Magnetization steps of spins 1/2 on a 14-site fragment of the simple cubic lattice

All 14 sites have spin s = 1/2. H = Σ J Sᵢ·Sⱼ over 21 bonds:
J = 1 on 1–2, 1–3, 2–4, 2–8, 3–4, 3–10, 4–5, 4–6, 4–11, 5–7, 5–12, 6–7, 6–14, 8–9, 8–11, 9–12, 10–11, 10–13, 11–12, 11–14, 13–14
Bound the lowest energy E(S) of each total spin. With M the total Sᶻ, which M are provably the ground state's in H − hM?

Bounds on E(S) are rounded outwards (lower ones down, upper ones up), and the largest ε is rounded up. Gaps, steps and percentages come from the printed numbers.

The polarized state has E(7) = 21×0.25 = 5.25. A magnon Σ uᵢS⁻ᵢ lowers this by ε if εuᵢ = Σⱼ J sⱼ(uᵢ − uⱼ). Here Σⱼ J sⱼ is 1 on {1,7,9,13}, 1.5 on {2,3,5,6,8,10,12,14} and 2.5 on {4,11}, which leads to ε(ε − 1)(ε − 2)(ε² − 4ε + 7/2)(ε³ − 4ε² + (9/2)ε − 5/4)²(ε³ − 6ε² + (19/2)ε − 7/2) = 0. The largest ε is the top root of ε³ − 6ε² + (19/2)ε − 7/2, just under 3.673. Magnons are bosons whose hard cores and SᶻSᶻ repulsion (J > 0) only raise the energy, so E(7 − k) ≥ 5.25 − 3.673k, and ε is the saturation field.

For S = 5, split H − (34/11)M into solvable pieces and their symmetry images, whose minima add up to a lower bound. S(A) sums the spins on the sites A, and a ⊗ b → c gives the sizes of two spins and of their sum. M′ is a piece's own M:
  (27/44) S₁·S₂ − (27/44)M′ is least at 1/2 ⊗ 1/2 → 0: (27/44)×(−3/4) − (27/44)×0 = −81/176; likewise S₁·S₃, S₅·S₇, S₆·S₇, S₈·S₉, S₉·S₁₂, S₁₀·S₁₃ and S₁₃·S₁₄
  (17/44) S₂·S(1,8) − (51/88)M′ is least at 1/2 ⊗ 1 → 1/2: (17/44)×(−1) − (51/88)×(1/2) = −119/176 [8 images]
  (8/11) S₄·S(2,5) − (12/11)M′ is least at 1/2 ⊗ 1 → 1/2: (8/11)×(−1) − (12/11)×(1/2) = −14/11; likewise S₄·S(3,6), S₁₁·S(8,10) and S₁₁·S(12,14)
  (1/22) S₄·S(2,3,5,6,11) is least at 1/2 ⊗ 5/2 → 2: (1/22)×(−7/4) = −7/88; likewise S₁₁·S(4,8,10,12,14)
  (5/22) S(2,11)·S(4,8) − (5/22)M′ is least at 1 ⊗ 1 → 0: (5/22)×(−2) − (5/22)×0 = −5/11; likewise S(3,11)·S(4,10), S(4,12)·S(5,11) and S(4,14)·S(6,11)
Bonds in several pieces get their full J: 27/44 + 17/44 = 1 on 1–2; 8/11 + 5/22 + 1/22 = 1 on 2–4; 2×17/44 + 5/22 = 1 on 2–8; 4×5/22 + 2×1/22 = 1 on 4–11 (and bonds equivalent by symmetry). The pieces' fields total 2×27/44 + 2×51/88 = 105/44 on 1, 7, 9, 13; 12/11 + 27/44 + 2×51/88 + 5/22 = 34/11 on 2, 3, 5, 6, 8, 10, 12, 14; 2×12/11 + 4×5/22 = 34/11 on 4, 11. The field missing on single spins costs at most 4×(31/44)×(1/2) = 31/22. The sum is −8×81/176 − 8×119/176 − 4×14/11 − 2×7/88 − 4×5/11 − 31/22 = −773/44, so at M = S, E(S) ≥ −773/44 + (34/11)S.

A moment bound minimizes ⟨H⟩ requiring only ⟨O†O⟩ ≥ 0 for spin polynomials O of a given degree (at degree 3, scalars and vectors on connected sites), and that S² acts as S(S+1) in the moments used. From degree 2 it also uses two facts about a sector's lowest state: ⟨[H, Sᵢ·Sⱼ×Sₖ]⟩ = 0, and ⟨[O, [H, O]]⟩ ≥ 0 for O = Σ c Sᵢ·Sⱼ. At S = 5 the sizes are 17 (<0.1 s), 431 (0.6 s) and 1252 (2 s) moments. Certified bounds on E(S), with the pieces retuned for each S:
S | multiplets | magnons ≥ | pieces ≥ | degree 1 ≥ | degree 2 ≥ | degree 3 ≥ | trial ≤
6 | 13 | 1.577 | 1.450 | −7.692 | 1.577 | 1.577 | 1.578
5 | 77 | −2.096 | −2.114 | −10.047 | −1.203 | −1.153 | −1.147
4 | 273 | −5.769 | −4.834 | −11.980 | −3.449 | −3.367 | −3.319
3 | 637 | −9.442 | −6.962 | −13.506 | −5.315 | −5.219 | −5.138
2 | 1001 | −13.115 | −8.366 | −14.636 | −6.711 | −6.625 | −6.542
1 | 1001 | −16.788 | −8.750 | −15.381 | −7.625 | −7.556 | −7.507
0 | 429 | −20.461 | −8.750 | −15.751 | −8.029 | −7.995 | −7.985

Relative to the spectrum's width, about 5.25 + 7.985 = 13.235, the worst gaps to the trial energies are 94% for magnons (at S = 0), 14% for pieces (at S = 2), 70% for degree 1 (at S = 6), 1.3% for degree 2 (at S = 3) and 0.63% for degree 3 (at S = 2).

M = S is lowest wherever its trial energy − hS is below the lower bound − hS′ of every other spin S′. That proves these steps below saturation:
  M = 0 between h = 0 and −7.556 + 7.985 = 0.429
  M = 1 between h = −7.507 + 7.995 = 0.488 and −6.625 + 7.507 = 0.882
  M = 2 between h = −6.542 + 7.556 = 1.014 and −5.219 + 6.542 = 1.323
  M = 3 between h = −5.138 + 6.625 = 1.487 and −3.367 + 5.138 = 1.771
  M = 4 between h = −3.319 + 5.219 = 1.9 and −1.153 + 3.319 = 2.166
  M = 5 between h = −1.147 + 3.367 = 2.22 and 1.577 + 1.147 = 2.724
  M = 6 between h = 1.578 + 1.153 = 2.731 and 5.25 − 1.578 = 3.672
The widest of these, at 6/7 of the full M, spans 26% of the saturation field. The graph is bipartite, so Lieb–Mattis gives S = 0 at h = 0 without any numerics.